Lower bounds from smaller clusters, for an exciton on a neutral double donor with hole mass 1 and electron mass 8

Five point charges move in continuous three-dimensional space, with H = Σ pᵢ²/2mᵢ + Σᵢ<ⱼ qᵢqⱼ/rᵢⱼ and ħ = 1. Particles 1 to 5 have charges +2, −1, −1, −1, +1 and masses ∞, 8, 8, 8, 1. E is the bottom of the spectrum. No exclusion principle is imposed, as if identical particles were bosons or all had different internal states. Labels such as 12 name groups of particles. Bound E by splitting H.

Bounds are rounded outwards (lower ones down, upper ones up). Gaps, and percentages of them, come from the printed numbers.

If H is split into pieces, E is at least the sum of their ground energies. An attraction −g/r with kinetic energy νk²/2, where the momentum k is conjugate to the separation, has the ground energy −g²/(2ν). An isolated pair has ν = 1/mᵢ + 1/mⱼ:
attracting pairs | g | ν | energy alone
12, 13, 14 | 2 | 0.125 | −16
25, 35, 45 | 1 | 1.125 | −4/9

Drop the repulsions (15, 23, 24, 34) and divide each particle's kinetic energy equally among its attractions. Rounded down, the pairs get ν₁₂ = ν₁₃ = ν₁₄ = 0.0625; ν₂₅ = ν₃₅ = ν₄₅ = 0.3958, so E ≥ −½[3 × 4/0.0625 + 3 × 1/0.3958] ≥ −99.790. Better, particle 2 gives all to 12; 3 gives all to 13; 4 gives all to 14; 5 gives 1/3 to 25, 1/3 to 35 and 1/3 to 45. Then ν₁₂ = ν₁₃ = ν₁₄ = 0.125; ν₂₅ = ν₃₅ = ν₄₅ = 1/3, and E ≥ −½[3 × 4/0.125 + 3 × 1/(1/3)] = −52.500. Letting each k mix in the other particles' momenta was found to gain under 2%.

A triple can also keep part of a repulsion. Each takes a positive part of the kinetic form, which fixes its three ν (rounded here, with their shares of the isolated values; the rest of each is spent in triples that lack that pair). Its energy is at least inf (hφ)/φ for its Hamiltonian h and any φ > 0 (Barta). Here log φ is a polynomial of 255 terms in compactified distances, and Bernstein expansions verify the infimum. With optimized shares:
123 (and likewise 124, 134): potential −0.92/r₁₂ − 0.92/r₁₃ + 1/r₂₃, with ν₁₂ = 0.05621 (45%), ν₁₃ = 0.05621 (45%), ν₂₃ = 0.10224 (41%). Its pair 12 alone would have −7.529, and the triple is above −7.6215.
125 (and likewise 135, 145): potential −0.16/r₁₂ − 1/r₂₅ + (2/3)/r₁₅, with ν₁₂ = 0.01239 (9.9%), ν₂₅ = 0.41084 (37%), ν₁₅ = 0.32465 (32%). Its pair 25 alone would have −1.217, and the triple is above −1.2859.
No attraction goes to 235, 245 or 345. So E ≥ −3 × 7.6215 − 3 × 1.2859 ≥ −26.723.

From above, 300 correlated Gaussians give E ≤ −24.882, in ball arithmetic. Relative to that energy:
pieces | E ≥ | gap | seconds
pairs, equal shares | −99.790 | 301% | –
pairs, tuned shares | −52.500 | 111% | –
triples | −26.723 | 7.4% | 43
Thus −26.723 ≤ E ≤ −24.882, from the row for triples. Triples close 93% of the gap that pairs leave.

The rest is uncertified. The triples' own trial energies add up to −26.272, so up to about 24% of their gap comes from bounding them, and the rest from the splitting. With the repulsions dropped, the best triples would give about −52.1. In the Gaussian state the repulsion is 1.83 (15) and 17.0 (23, 24, 34), or 68% of the pairs' gap of 27.618. Each triple's mean in that state exceeds its bound. The last column is the loss, relative to |E|, of the best splitting without that triple and its copies.
triple | mean | excess, over all copies | loss without it
123 (×3) | −7.1819 | 1.3188 | 88%
125 (×3) | −1.1122 | 0.5211 | 12%

The relaxations' optimal ⟨1/r⟩, beside the Gaussian state's:
pairs | coupling | triples' optimum | Gaussians
12, 13, 14 | −2 | 10 | 11.0
15 | +2 | 0.82 | 0.917
23, 24, 34 | +1 | 4.0 | 5.68
25, 35, 45 | −1 | 1.3 | 0.917